Exactly solvable pieces for the SU(4) Heisenberg model on a bond-depleted face-centred cubic lattice, J = (1/3, 1, 2/3, 2/3)

SU(4) spins, each with four colours, sit on an infinite face-centred cubic lattice with 1/6 of its bonds removed. Its 3D cell has two sites (A1, A2), and A2(−1,1,−1) is A2 shifted by (−1,1,−1) cells. Each cell's ten bonds form four symmetry classes:
class 1, J₁ = 1/3: A1–A2, A1–A2(−1,1,−1) (making chains)
class 2, J₂ = 1: A1–A1(1,0,0), A2–A2(1,0,0) (making chains)
class 3, J₃ = 2/3: A1–A1(0,1,0), A1–A1(1,−1,0), A2–A2(0,1,0), A2–A2(1,−1,0) (making sheets)
class 4, J₄ = 2/3: A1–A2(0,1,0), A1–A2(0,0,−1) (making chains)
H = Σ J Pᵢⱼ counts each bond once, and Pᵢⱼ swaps two sites' colours. Bound the ground-state energy per site, e.

Decimal bounds are rounded outwards (lower ones down, upper ones up). Gaps and percentages come from the printed numbers.

Let pₖ be the mean of ⟨P⟩ over class k. The classes have 1, 1, 2 and 1 bonds per site, so e = (1/3)p₁ + p₂ + (4/3)p₃ + (2/3)p₄. An operator inequality on a small piece, averaged over its symmetry copies, constrains p₁, p₂, p₃ and p₄ in any state. Minimizing e under such constraints gives a lower bound. A piece's sites are numbered as listed. The sum C of all swaps within a set equals Σ (column − row) over the boxes of its Young diagram, which has at most four rows, and subsets' diagrams combine by the Littlewood–Richardson rule. Diagrams are given by row lengths, in the order of the C terms.

Single bonds allow −1 ≤ p₁, p₂, p₃, p₄ ≤ 1, so e ≥ −10/3, with the optimum p = (−1, −1, −1, −1).

Stars.
(a) On the eight-arm star {A1, A1(1,0,0), A1(−1,0,0), A1(0,1,0), A1(0,−1,0), A2(0,1,0), A2(0,0,−1), A1(1,−1,0), A1(−1,1,0)}, P₁₂+P₁₃+P₁₄+P₁₅+P₁₆+P₁₇+P₁₈+P₁₉ = C(1…9) − C(2…9) has minimum −3, at [3,3,2,1] [3,3,2] (C = −3, 0), [4,2,2,1] [4,2,2] (C = −1, 2), [4,3,1,1] [4,3,1] (C = 1, 4) and others, and next −2. Its bonds 1–2, 1–3 (class 2), 1–4, 1–5, 1–8, 1–9 (class 3) and 1–6, 1–7 (class 4) give 2p₂ + 4p₃ + 2p₄ ≥ −3, which the last optimum's −8 violates.
(b) On the ten-arm star {A1, A2, A1(1,0,0), A1(−1,0,0), A1(0,1,0), A1(0,−1,0), A2(0,1,0), A2(0,0,−1), A1(1,−1,0), A1(−1,1,0), A2(−1,1,−1)}, P₁₂+P₁₃+P₁₄+P₁₅+P₁₆+P₁₇+P₁₈+P₁₉+P₁,₁₀+P₁,₁₁ = C(1…11) − C(2…11) has minimum −3, at [4,3,3,1] [4,3,3] (C = 0, 3), [4,4,2,1] [4,4,2] (C = 2, 5), [5,3,2,1] [5,3,2] (C = 4, 7) and others, and next −2. Its bonds 1–2, 1–11 (class 1), 1–3, 1–4 (class 2), 1–5, 1–6, 1–9, 1–10 (class 3) and 1–7, 1–8 (class 4) give 2p₁ + 2p₂ + 4p₃ + 2p₄ ≥ −3, which the last optimum's −10 violates.
By p₂ ≥ −1, (a) and (b), e = (1/3)p₂ + (1/6)(2p₂ + 4p₃ + 2p₄) + (1/6)(2p₁ + 2p₂ + 4p₃ + 2p₄) ≥ −1/3 − 1/2 − 1/2 = −4/3, now at p = (0, −1, −1/4, 0).

Simplices gain nothing, as p = (0, −1, −1/4, 0) still satisfies both inequalities kept for these pieces: p₂ + 2p₃ ≥ −3, from equal weights on the triangle {A1, A1(1,0,0), A1(0,1,0)}; and p₁ + p₃ + p₄ ≥ −3, from equal weights on the triangle {A1, A2, A2(0,1,0)}.

Complete multipartite pieces.
(c) On the complete bipartite graph of 2 + 3 sites {A1, A1(0,1,0), A1(1,0,0), A2(0,1,0), A1(−1,1,0)}, P₁₃+P₁₄+P₁₅+P₂₃+P₂₄+P₂₅ = C(1…5) − C(3…5) − C(1,2) has minimum −4, at [2,1³] [2,1] [1,1] (C = −5, 0, −1), and next −3, for example at [2,1³] [1³] [2] (C = −5, −3, 1). Its bonds 2–4 (class 1), 1–3, 2–5 (class 2), 1–5, 2–3 (class 3) and 1–4 (class 4) give p₁ + 2p₂ + 2p₃ + p₄ ≥ −4, which the last optimum's −5/2 satisfies.
They gain nothing, as p = (0, −1, −1/4, 0) still satisfies all 12 inequalities kept for these pieces. The others aren't listed here.

Pieces with weighted inner bonds gain nothing, as p = (0, −1, −1/4, 0) still satisfies all 195 inequalities kept for these pieces, which aren't listed here.

Trial states give upper bounds.
A group of n sites, antisymmetrized in n colours, has P = −1 inside. Between groups of n and m sites with s colours in common, ⟨P⟩ = s/(nm).
Colour {A1, A1(1,0,0), A1(0,1,0)} with 1,2,3, {A2} with 4, {A2(0,0,1), A2(−1,0,1), A2(−1,1,1)} with 1,2,3 and {A1(0,0,2)} with 4, and repeat by (2,−2,0), (1,1,0) and (1,0,1). Then p₁ = (4 × 0 + 4 × 1/3)/8 = 1/6, p₂ = (2 × (−1) + 4 × 0 + 2 × 1/3)/8 = −1/6, p₃ = (4 × (−1) + 8 × 0 + 4 × 1/3)/16 = −1/6 and p₄ = (4 × 0 + 4 × 1/3)/8 = 1/6, so e ≤ −2/9 < −0.2222.
Colour {A1, A1(1,0,0), A1(0,1,0), A1(1,1,0)} with 1,2,3,4 and {A2, A2(1,0,0), A2(0,−1,0), A2(1,−1,0)} with 1,2,3,4, and repeat by (2,−1,0), (1,0,1) and (0,2,0). Then p₁ = 1/4, p₂ = (4 × (−1) + 4 × 1/4)/8 = −3/8, p₃ = (6 × (−1) + 10 × 1/4)/16 = −7/32 and p₄ = 1/4, so e ≤ −5/12 < −0.4166.
Random colours have e = 5/6, and the second state gains 5/4 on that.

Each row keeps the pieces above it, except in the last column. Gaps run from the exact fractions above to the −5/12 of the second state, relative to that gain.
pieces added | inequalities kept for these pieces (the strongest for each left side) | e ≥ | gap | e ≥ from these and single bonds
single bonds | 8 | −3.3334 | 233% | −3.3334
stars | 43 | −1.3334 | 73% | −1.3334
simplices | 2 | −1.3334 | 73% | −3.3334
complete multipartite pieces | 12 | −1.3334 | 73% | −2.6667
pieces with weighted inner bonds | 195 | −1.3334 | 73% | −2.4445
The last column also rests on:
  −p₁ + 2p₃ + 2p₄ ≥ −3, from weights 2 (1–2, 1–3) and −1 (2–3) on the triangle {A1, A1(0,1,0), A2(0,1,0)}
  2p₁ + 4p₂ + 3p₃ + 2p₄ ≥ −7, from weights 2 (1–3, 1–4, 1–5, 2–3, 2–4, 2–5) and −1 (1–2) on the 5-site piece {A1, A1(0,1,0), A1(1,0,0), A2(0,1,0), A1(−1,1,0)}
  for complete multipartite pieces, e = (1/3)p₂ + (2/3)p₃ + (1/3)p₄ + (1/3)(p₁ + 2p₂ + 2p₃ + p₄) ≥ −1/3 − 2/3 − 1/3 − 4/3 = −8/3
  for pieces with weighted inner bonds, e = (1/9)p₂ + (4/9)p₃ + (1/9)(−p₁ + 2p₃ + 2p₄) + (2/9)(2p₁ + 4p₂ + 3p₃ + 2p₄) ≥ −1/9 − 4/9 − 1/3 − 14/9 = −22/9
Of the inequalities kept in all rows together, 245 aren't printed above, as no bound in the table needs them.

So −1.3334 ≤ e ≤ −0.4166. The second state leaves slack 5/8 in p₂ ≥ −1, 15/8 in (a) and 19/8 in (b). Multiplied by 1/3, 1/6 and 1/6, that is 23%, 34% and 43% of the gap of 11/12.

Varying J₁ alone also uses:
  2p₁ + 2p₂ + 2p₄ ≥ −3, from equal weights on the six-arm star {A1, A2, A1(1,0,0), A1(−1,0,0), A2(0,1,0), A2(0,0,−1), A2(−1,1,−1)}
  2p₁ + 2p₂ + 4p₃ ≥ −3, from equal weights on the eight-arm star {A1, A2, A1(1,0,0), A1(−1,0,0), A1(0,1,0), A1(0,−1,0), A1(1,−1,0), A1(−1,1,0), A2(−1,1,−1)}
The bound is then a broken line:
J₁ | optimal p | e ≥
0 to 2/3 | (0, −1, −1/4, 0) | −4/3
2/3 to 1 | (−1/2, −1, 0, 0) | −1 − (1/2)J₁
1 to 2 | (−1, −1/2, 0, 0) | −1/2 − J₁